Closed-walk bounds for the Γ-matrix Kitaev model on a four-coordinated tetragonal net, K = (1, 1)

Spins 3/2, each with five anticommuting Hermitian matrices Γ that square to 1, sit on an infinite four-coordinated tetragonal net. Its 3D cell has four sites (A1 to A4), and A4(0,0,−1) is A4 shifted by (0,0,−1) cells. Each cell's eight bonds form two symmetry classes:
class 1, K₁ = 1: A1–A2, A1–A4(0,0,−1), A2–A3, A3–A4 (making chains)
class 2, K₂ = 1: A1–A3(−1,0,1), A1–A3(−1,0,−1), A2–A4(0,1,1), A2–A4(0,1,−1) (making chains)
A site uses a different Γ for each of its bonds in H = Σ K ΓᵢΓⱼ. Bound the ground-state energy per site, e, without assuming a flux sector.

Bounds are rounded outwards (lower ones down, upper ones up), and any percentage after “over” down. Gaps come from the printed bounds.

Kitaev's mapping turns H into free Majorana fermions with conserved bond signs uᵢⱼ = −uⱼᵢ = ±1. For the best signs, e = −⟨|ε|⟩/2, averaged over the eigenvalues ε of Mᵢⱼ = iKuᵢⱼ. Row sums show |ε| ≤ 4. The moments μₙ = ⟨εⁿ⟩ count closed walks, and odd loops cancel against their reverses. Let w₁, w₂ be the mean product of iu around these loops, from −1 (π flux) to 1:
w₁: A1–A4(0,0,−1)–A2(0,−1,0)–A4(0,0,1)–A1(0,0,2)–A3(−1,0,1), four hexagons a cell
w₂: A1–A2–A4(0,1,1)–A2(0,0,2)–A1(0,0,2)–A4(0,0,1)–A2(0,−1,0)–A4(0,0,−1), four octagons a cell
With ΣK² = 4 at A1,
  μ₂ = 4
  μ₄ = 28
  μ₆ = 232 + 12w₁
  μ₈ = 2092 + 288w₁ + 16w₂
  μ₁₀ = 19864 + 4860w₁ + 480w₂ + 290v
where −1 ≤ v ≤ 1 averages the 58 further loops a cell that 10 steps can trace.

Cauchy–Schwarz gives e ≥ −√μ₂/2 ≥ −1.0000. An even polynomial that touches t = |ε| from above at 3/2 and 3 uses more:
  8019 + 6075t² − 432t⁴ + 16t⁶ − 13122t = (2t − 3)²(t − 3)²(99 + 36t + 4t²) ≥ 0.
Averaging gives 13122⟨|ε|⟩ ≤ 23935 + 192w₁, which is at most 24127, at w₁ = 1. So e ≥ −24127/26244 > −0.9194.

For a trial sector, take u = 1 along each bond as listed, but −1 on A2–A3, repeated in every cell. Then w₁ = 1 and w₂ = 1, and this sector has μ₄ = 28 and μ₆ = 244. Hölder's inequality gives e ≤ −√(μ₂³/μ₄)/2 ≤ −0.7559, and polynomials under |ε| of degree 8, 12 and 32 give −0.8368, −0.8634 and −0.8886. An uncertified band sum is −0.8916.

Any even polynomial above |ε| on [0, 4] bounds e from below once every loop is given its worst flux. A linear program picks one of each degree, and Sturm's theorem checks it. An entry keeps the bound of an earlier polynomial, of the same or a lower degree, where that is higher. The last two columns describe the uncertified optimum, and like the gap they use the loop relations.
degree | loop types | e ≥ | with loop relations | relative gap to −0.8886 | touches at t | w₁, w₂
2 | 0 | −1.0000 | −1.0000 | 13% | 2.0 | –
4 | 0 | −0.9533 | −0.9533 | 7.3% | 1.7, 4.0 | –
6 | 1 | −0.9177 | −0.9177 | 3.3% | 1.3, 3.0 | 1
8 | 2 | −0.9116 | −0.9097 | 2.4% | 1.2, 2.8, 4.0 | 1, 1
10 | 14 | −0.9066 | −0.9030 | 1.6% | 1.0, 2.5, 3.5 | 1, 1
12 | 48 | −0.9066 | −0.8999 | 1.3% | 0.9, 2.2, 3.2, 4.0 | 1, 1
14 | 297 | −0.9066 | −0.8976 | 1.0% | 0.8, 2.0, 3.0, 3.7 | 1, 1
Two loops of type 1 merge into one of type 2, whose sign is their product. That relation requires 2w₁ − w₂ ≤ 1. Without the relations, the optimum at degree 8 has w₁ = 1 and w₂ = −1, which makes the left side 3.

The best lower bound is the table's entry for degree 14 with loop relations, from a separate polynomial that isn't printed. So −0.8976 ≤ e ≤ −0.8886. At degree 14 with the loop relations, w₁ ≤ −0.15 would force e ≥ −0.8884, so over 42% of those hexagons have zero flux. The 0.009 between the bounds is too wide for this energy argument to fix the sign of w₁ or w₂.